Anisotropic two-mode Rabi model with a Stark term: bounds on ⟨b†b⟩

A doublet (σz = ±1, σ₊ = σ₋† = |↑⟩⟨↓|) couples to untruncated oscillators a and b. In units of a's quantum,
H = a†a + b†b + 1.5σz + 0.5σz a†a + 0.3(abσ₊ + a†b†σ₋) + 0.4(a†b†σ₊ + abσ₋).
Enclose ⟨b†b⟩ in the lowest of the states that H connects to |0,0,↓⟩ (no quanta in a, none in b).

Bounds are rounded outwards (lower ones down, upper ones up), and pivots are rounded down. Widths come from the printed numbers.

abσ₊ annihilates |0,0,↓⟩, and a†b†σ₊ and a†b†σ₋ alternately generate |0,0,↓⟩, |1,1,↑⟩, |2,2,↓⟩, |3,3,↑⟩, |4,4,↓⟩, …. In this chain d(n) = ⟨n|H|n⟩ and β(n) = ⟨n−1|H|n⟩², counting sites from 0.
|2j,2j,↓⟩: d(2j) = 2j + 2j − 1.5 − 0.5(2j) = 3j − 1.5, β(2j) = 0.09(2j)².
|2j+1,2j+1,↑⟩: d(2j+1) = (2j+1) + (2j+1) + 1.5 + 0.5(2j+1) = 5j + 4, β(2j+1) = 0.16(2j+1)².
Thus d = −1.5, 4, 1.5, 9, 4.5, 14, 7.5, 19, … and β = 0, 0.16, 0.36, 1.44, 1.44, 4, 3.24, 7.84, ….

The lowest state is a trial state for H + εb†b, whose lowest level therefore obeys E(ε) ≤ E(0) + ε⟨b†b⟩. So E(0) is needed from above, and E(±ε) from below. The state ψ = (200, −15, 3) has Σψ² = 40234 and Σdψ² = −60000 + 900 + 13.5 = −59086.5, and the links subtract 2(3000√0.16 + 45√0.36) ≥ 2454, so ⟨H⟩ ≤ (−59086.5 − 2454)/40234 ≤ −1.5295. Its own value of b†b, (225 + 18)/40234 ≈ 0.00604, is no bound.

For ε = 0.05, d(2j) = 3.1j − 1.5 and d(2j+1) = 5.1j + 4.05. For any weight q > 0, a link can lower the energy by at most qψ(n)² + (β/q)ψ(n−1)², by a completed square. So H ≥ diag R, with R(n) = d(n) − q(n) − β(n+1)/q(n+1) and q(0) = 0. The weights q(2j) = 1.25(2j) and q(2j+1) = 1.25(2j+1) give
R(2j) = 3.1j − 1.5 − 1.25(2j) − 0.128(2j+1) = 0.344j − 1.628,
R(2j+1) = 5.1j + 4.05 − 1.25(2j+1) − 0.072(2j+2) = 2.456j + 2.656.
Beyond site 3, R(n) ≥ R(4) = −0.94 ≥ x = −1.5295, so there the pivots of H − x, eliminated inwards by p(n) = d(n) − x − β(n+1)/p(n+1), are at least q(n). From q(4) = 5, rounding down:
p(3): 10.6795 − 1.44/5 → 10.3915
p(2): 3.1295 − 1.44/10.3915 → 2.9909
p(1): 5.5795 − 0.36/2.9909 → 5.4591
p(0): 0.0295 − 0.16/5.4591 → 0.0001
All are positive, so E(0.05) ≥ −1.5295.

For ε = −0.05, d(2j) = 2.9j − 1.5 and d(2j+1) = 4.9j + 3.95. The same q gives R(2j) = 0.144j − 1.628 and R(2j+1) = 2.256j + 2.556. Beyond site 3, R(n) ≥ R(4) = −1.34 ≥ x = −1.5301, and from q(4) = 5:
p(3): 10.3801 − 1.44/5 → 10.0921
p(2): 2.9301 − 1.44/10.0921 → 2.7874
p(1): 5.4801 − 0.36/2.7874 → 5.3509
p(0): 0.0301 − 0.16/5.3509 → 0.0001
So E(−0.05) ≥ −1.5301.

Hence ⟨b†b⟩ ≥ (−1.5295 + 1.5295)/0.05 = 0 (which is trivial) and ⟨b†b⟩ ≤ (−1.5295 + 1.5301)/0.05 = 0.012. With more digits in the energies, and ⟨b†b⟩ ≈ 0.00593 as the scale:
last site kept | ε | lower | upper | width/⟨b†b⟩
1 | ±0.1 | −0.01 | 0.56 | 96
1 | ±0.01 | −0.08 | 0.09 | 29
1 | ±0.001 | −0.77 | 0.78 | 261
3 | ±0.1 | 0.005 | 0.104 | 17
3 | ±0.01 | 0.00581 | 0.00604 | 0.039
3 | ±0.001 | 0.0050 | 0.0069 | 0.32
6 | ±0.1 | 0.00577 | 0.00609 | 0.054
6 | ±0.01 | 0.005910 | 0.005941 | 0.0052
6 | ±0.001 | 0.0059237 | 0.0059272 | 5.9e-4

The curvature −E″(0) ≈ 0.0030 adds about 0.0030|ε| to the width at small ε, while errors in the energies are divided by |ε|. From the row with last site 6 and ε = ±0.001, 0.0059237 ≤ ⟨b†b⟩ ≤ 0.0059272.